Electron capture from hydrogen (n = 3) into B⁴⁺ (n = 11)

An electron in ℝ³ has H = −½Δ − 5/r_A − 1/r_B in atomic units, with A and B fixed R apart. In ξ = (r_A+r_B)/R and η = (r_B−r_A)/R, the level 12oπ of BH⁵⁺ has axial angular momentum m = 1, no node in ξ and 10 nodes in η, and 13qπ has one more in η (the names are those of the united atom). How close do their energies E come for 60 ≤ R ≤ 100?

Bounds are rounded outwards (lower ones down, upper ones up). Percentages and the tables' bounds on the gap come from the printed numbers.

A's n = 11 parabolic state with n₁ = 0, n₂ = 9 has E ≈ −0.1033 − 1/R − 297/(10R²) − 885.7/R³, and B's n = 3 state with n₂ = 1 has E ≈ −1/18 − 5/R − 45/(2R²) + 45/R³. To order 1/R these uncertified curves meet at 4/(52/1089) = 83.8, and with all their terms at 78.7. Their combinations have 9 + 1 = 10 or 11 nodes in η.

With E = −2p²/R², 2r_Ar_B(H−E) is the sum of X = −∂(ξ²−1)∂ + 1/(ξ²−1) + p²(ξ²−1) − 6Rξ on ξ > 1 and Y = −∂(1−η²)∂ + 1/(1−η²) + p²(1−η²) − 4Rη on |η| < 1. Both levels use X's lowest eigenvalue α, with Y's eleventh or twelfth β. Those never coincide, so 12oπ and 13qπ can't cross. As α + β grows with p and vanishes at a level, the level is above a trial energy exactly when α + β > 0 there. On Laguerre and Legendre series, X and Y are diagonal plus a sum of squares. Dropping the squares beyond a cut gives exact floors under α and β, and zeroing the coefficients beyond it gives ceilings.
At R = 77.5 and p = 19.35, 12oπ has α ≤ −413.3 and β ≤ 412.8, so α + β ≤ −0.5, and 13qπ has α ≥ −413.4 and β ≥ 414.0, so α + β ≥ 0.6. In Y, 374.4(1−η²) − 310.0η crests at η = −0.41 with the value 438.6, 25.9 above 12oπ's β ≈ 412.7, so the electron has to tunnel from B to A.

At 77.5, cuts at N Laguerre and L Legendre terms give:
N | L | 12oπ | 13qπ | apart by at least | time
2 | 19 | [−0.331, −0.120] | [−0.241, −0.109] | overlap | 10 ms
3 | 21 | [−0.202, −0.124] | [−0.190, −0.114] | overlap | 10 ms
3 | 24 | [−0.177, −0.124] | [−0.147, −0.120] | overlap | 10 ms
3 | 27 | [−0.1275, −0.1247] | [−0.1248, −0.1238] | overlap | 10 ms
3 | 30 | [−0.12522, −0.12496] | [−0.12456, −0.12427] | 0.0004 | 20 ms
4 | 33 | [−0.124987, −0.124983] | [−0.124298, −0.124294] | 0.000685 | 20 ms

From 60 to 100 the two trade places. The last column has each one's probability (uncertified) of being on B's side of the crest in Y's potential.
R | 12oπ | 13qπ | gap ≤ | on B
60 | [−0.147, −0.146] | [−0.136, −0.135] | 0.012 | 0.81, 0.22
75 | [−0.1273, −0.1272] | [−0.1259, −0.1258] | 0.0015 | 0.83, 0.17
76.5 | [−0.12581, −0.12580] | [−0.12497, −0.12496] | 0.00085 | 0.65, 0.34
77.5 | [−0.1249838, −0.1249837] | [−0.1242949, −0.1242948] | 0.000689 | 0.34, 0.65
78.5 | [−0.12437, −0.12436] | [−0.12349, −0.12348] | 0.00089 | 0.11, 0.89
80 | [−0.1237, −0.1236] | [−0.1222, −0.1221] | 0.0016 | 0.02, 0.97
100 | [−0.1177, −0.1176] | [−0.1081, −0.1080] | 0.0097 | <0.01, >0.99

A table says nothing between its rows, but the product RE falls as R grows, by the virial theorem. So on a stretch [x, y] the gap is at least (y × 13qπ's floor at y − x × 12oπ's ceiling at x)/y. For instance,
on [92.4, 100], (92.4×0.1193 − 100×0.1081)/100 ≥ 0.00213;
on [87.5, 92.4], (87.5×0.1208 − 92.4×0.1127)/92.4 ≥ 0.00169;
on [84.3, 87.5], (84.3×0.1218 − 87.5×0.1161)/87.5 ≥ 0.00124;
on [77.6, 77.86], (77.6×0.12491 − 77.86×0.12402)/77.86 ≥ 0.000472;
on [77.35, 77.6], (77.35×0.12509 − 77.6×0.12422)/77.6 ≥ 0.000467;
on [77.09, 77.35], (77.09×0.12529 − 77.35×0.12441)/77.35 ≥ 0.000458;
on [64.3, 69.3], (64.3×0.1406 − 69.3×0.1293)/69.3 ≥ 0.00115;
on [60, 64.3], (60×0.1469 − 64.3×0.1327)/64.3 ≥ 0.00437.
22 stretches prove a gap of at least 0.000400, 42 stretches (1.1 s) prove 0.000630, and 82 stretches (2.1 s) prove 0.000675. So the least gap is in [0.000675, 0.000689], which fixes it to 2.1%; its top end is 1.2% of hydrogen's n = 3 binding energy.

The slopes of the two series differ by 4/R² − 14.4/R³ − 2792/R⁴ = 0.000558 at R = 77.5. With that, Landau–Zener theory (no bound) gives even odds of capture in one passage at the radial speed π(0.000689)²/(2 ln 2 × 0.000558) = 0.0019.